Anticommuting sets for a cluster–Ising model on the complete graph of five sites

Each site has a spin ½ with Pauli matrices X, Y, Z, and a string is a product of these. Enclose the lowest eigenvalue E₀ of
  (a) H = −X₁Z₂Z₃Z₄Z₅ − Z₁X₂Z₃Z₄Z₅ − 2Z₁Z₂X₃Z₄Z₅ − Z₁Z₂Z₃X₄Z₅ − Z₁Z₂Z₃Z₄X₅ − X₁X₂ − X₁X₃ − X₁X₄ − X₁X₅ − X₂X₃ − X₂X₄ − X₂X₅ − X₃X₄ − X₃X₅ − X₄X₅
  (b) H = −2X₁Z₂Z₃Z₄Z₅ − 4Z₁X₂Z₃Z₄Z₅ − 4Z₁Z₂X₃Z₄Z₅ − 4Z₁Z₂Z₃X₄Z₅ − 2Z₁Z₂Z₃Z₄X₅ + X₁X₂ + X₁X₃ + X₁X₄ + X₁X₅ + X₂X₃ + X₂X₄ + X₂X₅ + X₃X₄ + 2X₃X₅ + 2X₄X₅

Bounds are rounded outwards (lower ones down, upper ones up). Percentages come from the rounded numbers as printed.

(a) Giving each term its own lowest eigenvalue, E₀ ≥ −16. These terms anticommute:
  X₁Z₂Z₃Z₄Z₅ with X₁X₂, X₁X₃, X₁X₄, X₁X₅
  Z₁X₂Z₃Z₄Z₅ with X₁X₂, X₂X₃, X₂X₄, X₂X₅
  Z₁Z₂X₃Z₄Z₅ with X₁X₃, X₂X₃, X₃X₄, X₃X₅
  Z₁Z₂Z₃X₄Z₅ with X₁X₄, X₂X₄, X₃X₄, X₄X₅
  Z₁Z₂Z₃Z₄X₅ with X₁X₅, X₂X₅, X₃X₅, X₄X₅
A sum Σ aP of mutually anticommuting strings squares to Σ a², so it is at least −√(Σ a²). Splitting the terms into such groups,
  −X₂X₄ − Z₁X₂Z₃Z₄Z₅ ≥ −√(1 + 1) = −√2
  −X₃X₄ − Z₁Z₂Z₃X₄Z₅ ≥ −√(1 + 1) = −√2
  −X₁X₅ − X₁Z₂Z₃Z₄Z₅ ≥ −√(1 + 1) = −√2
  −X₃X₅ − 2Z₁Z₂X₃Z₄Z₅ ≥ −√(1 + 4) = −√5
  −X₄X₅ − Z₁Z₂Z₃Z₄X₅ ≥ −√(1 + 1) = −√2
  −X₁X₂ − X₁X₃ − X₂X₃ − X₁X₄ − X₂X₅ ≥ −5 (term by term)
and E₀ ≥ −5 − 4√2 − √5 ≥ −12.8930.

Putting a = ⟨P⟩ gives Σ⟨P⟩² ≤ 1 on any such set. These inequalities can be added with weights, even where the sets overlap. The weighted sets
  3 × {Z₁Z₂Z₃Z₄X₅, X₁X₅}
  2 × {Z₁Z₂Z₃Z₄X₅, X₂X₅}
  1 × {Z₁Z₂Z₃X₄Z₅, X₁X₄}
  1 × {Z₁Z₂Z₃X₄Z₅, X₂X₄}
  3 × {Z₁Z₂Z₃X₄Z₅, X₄X₅}
  3 × {Z₁Z₂X₃Z₄Z₅, X₁X₃}
  1 × {Z₁Z₂X₃Z₄Z₅, X₂X₃}
  3 × {Z₁Z₂X₃Z₄Z₅, X₃X₄}
  3 × {Z₁Z₂X₃Z₄Z₅, X₃X₅}
  2 × {Z₁X₂Z₃Z₄Z₅, X₂X₃}
  2 × {Z₁X₂Z₃Z₄Z₅, X₂X₄}
  1 × {Z₁X₂Z₃Z₄Z₅, X₂X₅}
  3 × {X₁Z₂Z₃Z₄Z₅, X₁X₂}
  2 × {X₁Z₂Z₃Z₄Z₅, X₁X₄}
add up to 5⟨X₁Z₂Z₃Z₄Z₅⟩² + 5⟨Z₁X₂Z₃Z₄Z₅⟩² + 10⟨Z₁Z₂X₃Z₄Z₅⟩² + 5⟨Z₁Z₂Z₃X₄Z₅⟩² + 5⟨Z₁Z₂Z₃Z₄X₅⟩² + 3⟨X₁X₂⟩² + 3⟨X₁X₃⟩² + 3⟨X₁X₄⟩² + 3⟨X₁X₅⟩² + 3⟨X₂X₃⟩² + 3⟨X₂X₄⟩² + 3⟨X₂X₅⟩² + 3⟨X₃X₄⟩² + 3⟨X₃X₅⟩² + 3⟨X₄X₅⟩² ≤ 30. By Cauchy–Schwarz, with each squared coupling divided by its coefficient in that sum,
  ⟨H⟩² ≤ 30·(1/5 + 1/5 + 4/10 + 1/5 + 1/5 + 1/3 + 1/3 + 1/3 + 1/3 + 1/3 + 1/3 + 1/3 + 1/3 + 1/3 + 1/3) = 136,
so E₀ ≥ −2√34 ≥ −11.6620.

For an upper bound, start from the uniform mixture with X₁X₂ = X₁X₃ = X₂X₅ = X₄X₅ = 1. With c = cos θ and s = sin θ, U = exp(iθG/2) has U†PU = cP + i·sPG if P anticommutes with G. Apply U in turn for
  G = Y₁Z₂Z₄Z₅, c₁ = 15/17, s₁ = 8/17
  G = Z₁Y₂Z₃Z₄, c₂ = 24/25, s₂ = 7/25
  G = Y₁Z₃Z₄Z₅, c₃ = 24/25, s₃ = 7/25
  G = Z₁Z₂Z₃Y₅, c₄ = 24/25, s₄ = 7/25
Only products of the fixed strings have nonzero means in the starting state, so ⟨X₁Z₂Z₃Z₄Z₅⟩ = 0, ⟨Z₁X₂Z₃Z₄Z₅⟩ = s₃ = 7/25, ⟨Z₁Z₂X₃Z₄Z₅⟩ = s₁ = 8/17, ⟨Z₁Z₂Z₃X₄Z₅⟩ = c₂s₄ = 168/625, ⟨Z₁Z₂Z₃Z₄X₅⟩ = s₂c₄ = 168/625, ⟨X₁X₂⟩ = c₃ = 24/25, ⟨X₁X₃⟩ = c₁ = 15/17, ⟨X₁X₄⟩ = c₄ = 24/25, ⟨X₁X₅⟩ = c₂ = 24/25, ⟨X₂X₃⟩ = c₁c₃ = 72/85, ⟨X₂X₄⟩ = c₃c₄ = 576/625, ⟨X₂X₅⟩ = c₂c₃ = 576/625, ⟨X₃X₄⟩ = c₁c₄ = 72/85, ⟨X₃X₅⟩ = c₁c₂ = 72/85, ⟨X₄X₅⟩ = c₂c₄ = 576/625. This gives ⟨H⟩ = −7/25 − 2·(8/17) − 168/625 − 168/625 − 24/25 − 15/17 − 24/25 − 24/25 − 72/85 − 576/625 − 576/625 − 72/85 − 72/85 − 576/625 ≤ −10.8271.

Hence −11.6620 ≤ E₀ ≤ −10.8271, a gap of 7.7% of the trial energy's depth below the spectrum's mean (at 0). Numerically (uncertified) E₀ ≈ −11.0131, so the lower bound has 78% of the slack. In the numerical ground state the sets have Σ⟨P⟩² ≈ 0.93, 0.93, 0.93, 0.93, 0.93, 0.95, 0.95, 0.95, 0.95, 0.80, 0.93, 0.93, 0.93, 0.93. Equality in the bound would need, among other things, ⟨X₁Z₂Z₃Z₄Z₅⟩ ≈ 0.51, ⟨Z₁X₂Z₃Z₄Z₅⟩ ≈ 0.51 and ⟨Z₁Z₂Z₃X₄Z₅⟩ ≈ 0.51, where that state has 0.28, 0.28 and 0.28.

(b) Term by term, E₀ ≥ −28. Grouping the terms,
  X₂X₄ − 4Z₁X₂Z₃Z₄Z₅ ≥ −√(1 + 16) = −√17
  X₁X₅ − 2X₁Z₂Z₃Z₄Z₅ ≥ −√(1 + 4) = −√5
  X₂X₅ − 2Z₁Z₂Z₃Z₄X₅ ≥ −√(1 + 4) = −√5
  2X₃X₅ − 4Z₁Z₂X₃Z₄Z₅ ≥ −√(4 + 16) = −2√5
  2X₄X₅ − 4Z₁Z₂Z₃X₄Z₅ ≥ −√(4 + 16) = −2√5
  X₁X₂ + X₁X₃ + X₂X₃ + X₁X₄ + X₃X₄ ≥ −5 (term by term)
and E₀ ≥ −5 − 6√5 − √17 ≥ −22.5396.

The weighted sets
  2 × {Z₁Z₂Z₃Z₄X₅, X₁X₅}
  1 × {Z₁Z₂Z₃Z₄X₅, X₃X₅}
  2 × {Z₁Z₂Z₃X₄Z₅, X₁X₄}
  4 × {Z₁Z₂Z₃X₄Z₅, X₄X₅}
  1 × {Z₁Z₂X₃Z₄Z₅, X₁X₃}
  2 × {Z₁Z₂X₃Z₄Z₅, X₃X₄}
  3 × {Z₁Z₂X₃Z₄Z₅, X₃X₅}
  2 × {Z₁X₂Z₃Z₄Z₅, X₂X₃}
  2 × {Z₁X₂Z₃Z₄Z₅, X₂X₄}
  2 × {Z₁X₂Z₃Z₄Z₅, X₂X₅}
  2 × {X₁Z₂Z₃Z₄Z₅, X₁X₂}
  1 × {X₁Z₂Z₃Z₄Z₅, X₁X₃}
add up to 3⟨X₁Z₂Z₃Z₄Z₅⟩² + 6⟨Z₁X₂Z₃Z₄Z₅⟩² + 6⟨Z₁Z₂X₃Z₄Z₅⟩² + 6⟨Z₁Z₂Z₃X₄Z₅⟩² + 3⟨Z₁Z₂Z₃Z₄X₅⟩² + 2⟨X₁X₂⟩² + 2⟨X₁X₃⟩² + 2⟨X₁X₄⟩² + 2⟨X₁X₅⟩² + 2⟨X₂X₃⟩² + 2⟨X₂X₄⟩² + 2⟨X₂X₅⟩² + 2⟨X₃X₄⟩² + 4⟨X₃X₅⟩² + 4⟨X₄X₅⟩² ≤ 24. By Cauchy–Schwarz,
  ⟨H⟩² ≤ 24·(4/3 + 16/6 + 16/6 + 16/6 + 4/3 + 1/2 + 1/2 + 1/2 + 1/2 + 1/2 + 1/2 + 1/2 + 1/2 + 4/4 + 4/4) = 400,
so E₀ ≥ −20.

For an upper bound, start from the state with Z₁Z₂Z₃Z₄X₅ = Z₁Z₂Z₃X₄Z₅ = Z₁Z₂X₃Z₄Z₅ = Z₁X₂Z₃Z₄Z₅ = X₁Z₂Z₃Z₄Z₅ = 1. Apply U in turn for
  G = Z₁Z₂Z₃Y₅, c₁ = 24/25, s₁ = 7/25
  G = Z₁Z₂Y₃Z₄, c₂ = 24/25, s₂ = 7/25
Then ⟨X₁Z₂Z₃Z₄Z₅⟩ = ⟨Z₁X₂Z₃Z₄Z₅⟩ = 1, ⟨Z₁Z₂X₃Z₄Z₅⟩ = c₂ = 24/25, ⟨Z₁Z₂Z₃X₄Z₅⟩ = c₁ = 24/25, ⟨Z₁Z₂Z₃Z₄X₅⟩ = c₁c₂ = 576/625, ⟨X₁X₂⟩ = ⟨X₁X₃⟩ = ⟨X₁X₄⟩ = ⟨X₁X₅⟩ = ⟨X₂X₃⟩ = ⟨X₂X₄⟩ = ⟨X₂X₅⟩ = ⟨X₃X₄⟩ = 0, ⟨X₃X₅⟩ = −c₁s₂ = −168/625, ⟨X₄X₅⟩ = −s₁c₂ = −168/625. This gives ⟨H⟩ = −2 − 4 − 4·(24/25) − 4·(24/25) − 2·(576/625) + 2·(−168/625) + 2·(−168/625) = −16.5984.

Hence −20 ≤ E₀ ≤ −16.5984, a gap of 20% of the trial energy's depth below the spectrum's mean (at 0). Numerically E₀ ≈ −16.8813, so the lower bound has 92% of the slack. In the ground state the sets have Σ⟨P⟩² ≈ 0.86, 0.91, 0.92, 0.97, 0.92, 0.92, 0.97, 0.97, 0.97, 0.97, 0.96, 0.96. Equality in the bound would need, among other things, ⟨X₃X₅⟩ ≈ −0.60, ⟨X₄X₅⟩ ≈ −0.60 and ⟨X₃X₄⟩ ≈ −0.60, where that state has −0.24, −0.24 and −0.0003.